One electron on the bare nuclei of cyclopropene

The 7 nuclei of C₃H₄ are fixed by this idealized Z-matrix, in bohr and degrees:
C1
C2 C1 2.45
C3 C2 2.7 C1 63
H4 C1 2 C2 149 C3 180
H5 C2 2 C1 149 C3 180
H6 C3 2.05 C1 117 C2 105
H7 C3 2.05 C1 117 C2 −105
One nonrelativistic electron in ℝ³ has H = −½Δ − Σ Zᵢ/rᵢ in atomic units. We enclose the deepest levels of this ion, C₃H₄²¹⁺.

Bounds are rounded outwards (lower ones down, upper ones up). Percentages come from the printed numbers.

Near a nucleus Z, the other 6 attract by Φ + U₁ + U₂ + …, where the multipole Uₗ has the angular mean square (Mₗrˡ)²/(2l+1), so M₁ is the field. Its 1s level should be near e = −Z²/2 − Φ. Distances are shown rounded, but all sums use them unrounded.
C1: Φ = 6/2.45 + 6/2.70 + 1/2 + 1/4.29 + 2×1/4.06 ≈ 5.897, so e ≈ −23.897. The fields, 1.0 from C2, 0.82 from C3, 0.25 from H4, 0.061 from H6 and 2 more, combine to M₁ = 1.43; M₂ = 0.588 and M₃ = 0.137.
C2: Φ = 6/2.45 + 6/2.7 + 1/4.29 + 1/2 + 2×1/4.06 ≈ 5.896, so e ≈ −23.896. The fields, 1.0 from C1, 0.82 from C3, 0.25 from H5, 0.061 from H6 and 2 more, combine to M₁ = 1.43; M₂ = 0.588 and M₃ = 0.137.
C3: Φ = 6/2.70 + 6/2.7 + 2×1/4.52 + 2×1/2.05 ≈ 5.863, so e ≈ −23.863. The fields, 0.82 from C1, 0.82 from C2, 0.24 from H6, 0.24 from H7 and 2 more, combine to M₁ = 1.30; M₂ = 0.405 and M₃ = 0.221.

Cutting space into disjoint balls and their exterior, with Neumann conditions, lowers every level. For a nucleus alone in a ball of radius d, the slopes of hydrogen's regular s and p solutions at Zd give floors, in units of Z²: C (d = 0.9) has its first two levels above −0.504×36 and −0.183×36; H (d = 0.6) has no level under −2.557. In C1's ball the others attract by at most Σ Z/(distance − 0.9) ≈ 6/1.55 + 6/1.80 + 1/1.1 + 1/3.39 + 2×1/3.16, which rounds up to 9.1. The exterior's potential is harmonic, so it is lowest on some ball's surface. For each ball, here are that attraction, the floors under its first two levels, and the floor under the potential on its surface.
ball | others | first | second | surface
C1, C2 | 9.1 | −27.3 | −15.7 | −15.8
C3 | 9.0 | −27.2 | −15.6 | −15.7
H6 (the worst H) | 8.4 | −11.0 | – | −10.1
So at most 3 levels lie under ρ = −15.8, set by C1's surface, and the ground energy is at least −27.3, against −242 for the united atom.

With that count, Temple's lower bound lies about σ²/(−15.8 − e) under the energy of a trial function with variance σ². A plain 1s has σ² ≈ M₁²/Z² + 9M₂²/2Z⁴ + 45M₃²/Z⁶. The factor 1 + Σ Uₗ(1/(lZ²) + r/((l+1)Z)), over l ≤ L, cancels those multipoles and gains about 9M₁²/4Z⁴ + 15M₂²/2Z⁶ + 525M₃²/8Z⁸.
C1: σ² ≈ 1.43²/36 + 0.588²/288 + 0.137²/1037 ≈ 0.058, and with every remainder bounded it is at most 0.059, costing 0.059/8.10 = 0.0073. Polarizing gains 0.0036 + 5.6×10⁻⁵ + 7.3×10⁻⁷, and leaves σ² ≤ 0.0019, 0.00017, 0.00015 for L = 1, 2, 3.
C2: σ² ≈ 1.43²/36 + 0.588²/288 + 0.137²/1037 ≈ 0.058, and with every remainder bounded it is at most 0.059, costing 0.059/8.10 = 0.0073. Polarizing gains 0.0036 + 5.6×10⁻⁵ + 7.3×10⁻⁷, and leaves σ² ≤ 0.0019, 0.00017, 0.00015 for L = 1, 2, 3.
C3: σ² ≈ 1.30²/36 + 0.405²/288 + 0.221²/1037 ≈ 0.048, and with every remainder bounded it is at most 0.048, costing 0.048/8.06 = 0.0060. Polarizing gains 0.0029 + 2.6×10⁻⁵ + 1.9×10⁻⁶, and leaves σ² ≤ 0.0011, 0.00017, 9.7×10⁻⁵ for L = 1, 2, 3.

Lehmann's method treats the 3 functions together: if (H−λ)(H−ρ) is negative on the span of m of them, m levels lie between λ and ρ. Terms between sites are bounded by Cauchy–Schwarz. This and Ritz's upper bounds take 0.3 s of interval arithmetic. The table has each level's enclosure without polarization, its widths before rounding as L grows, and the best enclosure.
level | near | L=0 | widths at L=1, 2, 3 | best | width/Φ
1 | C1/C2 | [−23.9063, −23.8970] | 0.002, 0.002, 0.002 | [−23.903, −23.900] | 0.05%
2 | C1/C2 | [−23.9038, −23.8947] | 0.002, 0.002, 0.002 | [−23.901, −23.898] | 0.05%
3 | C3 | [−23.8689, −23.8629] | 0.0002, 6×10⁻⁵, 6×10⁻⁵ | [−23.86596, −23.86589] | 0.001%

C1 and C2, 2.45 apart, have an element of H − e of at most 0.002 between their functions, which limits the widths more than σ² does. Levels 1 and 2 aren't resolved, and differ by at most 0.0050. Only the rounding of the Z-matrix makes Φ differ within {C1, C2}, which symmetry would make equivalent. The C levels spread over at least 0.0340, from C1/C2 up to C3. To more digits C3's e is in [−23.8629595, −23.8629594], so level 3 lies between 0.00293 and 0.00301 below it. The balls' −27.3 was 14% too low.